Ground state of 16 particles with the logarithmic repulsion −ln r on a ring torus

16 identical classical particles lie on the torus (ρ − 2)² + z² = 1 (ρ is the distance from the z axis). Each of the 120 pairs adds v = −ln r, with r the straight-line distance. Enclose the lowest energy E₀ over all configurations.

Bounds are rounded outwards (lower ones down, upper ones up). Gaps come from the printed bounds.

The tangent in r² at r = 4.38 gives v ≥ −0.97705 − 0.026063r² (rounded outwards). All points lie in a ball of squared radius 9, so Σ_pairs r² ≤ 2304, and E₀ ≥ −177.3. A regular 16-gon at ρ = 3 has the distances 1.171, 2.296, 3.333, 4.243, 4.989, 5.543, 5.885, 6. Unrounded, they give v = −0.157467, −0.831212, −1.20400, −1.44519, −1.60720, −1.71259, −1.77236, −1.79176, so E₀ ≤ −154.014.

The best of 600 numerical descents (point group D8d), with its particles grouped by place on the meridian, and with distances and energies from the unrounded positions:
particles | ρ | z | azimuths φ (°) | nearest r | Σv within
8 | 2.909 | 0.417 | 0 45 90 135 180 225 270 315 | 1.408 | −38.2155
8 | 2.909 | −0.417 | 23 68 113 158 203 248 293 338 | 1.408 | −38.2155
Pairs between rows add −78.2559. The total, verified and rounded up, gives E₀ ≤ −154.6869.

Let K(x, x′) = Σ_m K_m(s, s′) cos m(φ − φ′), s being the place on the meridian. If each K_m is a positive semidefinite form in a few functions of s, then Σ_ij K, with i = j included, is a sum of squares. Subtracting it and sharing the one-body terms among the pairs gives E₀ ≥ 120 min [v − 2K(x, x′) + W(x) + W(x′)] with W = −K(x, x)/15. With functions adapted to the trial configuration above, a semidefinite program picks K at sampled positions, and the minimum is then bounded rigorously on small cells that cover all positions. Its dual, the relaxed optimum, is a pair distribution that no configuration need have. The table gives its (uncertified) particle count and mean z in zones cut midway between the rows above, omitting zones with under 0.01 and merging neighbours whose means nearly coincide. Gaps are relative to 16a|v′(a)| = 16.0, with a = 1.41 the median nearest distance.
functions for m = 0, 1, … | relaxed optimum | lower bound | gap | seconds
4 1 1 1 | 16 at ≈0 | −160.86 | 39% | 4.2
4 3 2 1 1 1 | 16 at ≈0 | −156.56 | 12% | 5.0
6 5 3 3 2 2 1 1 | 7.95 at 0.29, 8.05 at −0.29 | −155.039 | 2.2% | 5.2
8 7 7 5 4 3 3 2 2 1 1 | 8 at 0.41, 8 at −0.41 | −154.6981 | 0.070% | 8.6
10 9 9 9 7 7 5 5 4 3 3 2 2 1 1 | 8 at 0.42, 8 at −0.42 | −154.6968 | 0.062% | 9.1

A harmonic costs nothing on a thin ring where its own sum vanishes. On the trial's first row of 8, the unrounded angles give Σ_ij cos m(φ − φ′) = 0, 0, 0, 0, 0, 0, 0, 64, 0, 0, 0, 0, 0, 0 for m = 1 to 14. Most of the best kernel's gap of 0.0099 is lost in passing from sampled positions to whole cells.

In all, −154.6968 ≤ E₀ ≤ −154.6869, a gap of 0.062% against the tangent's 141%.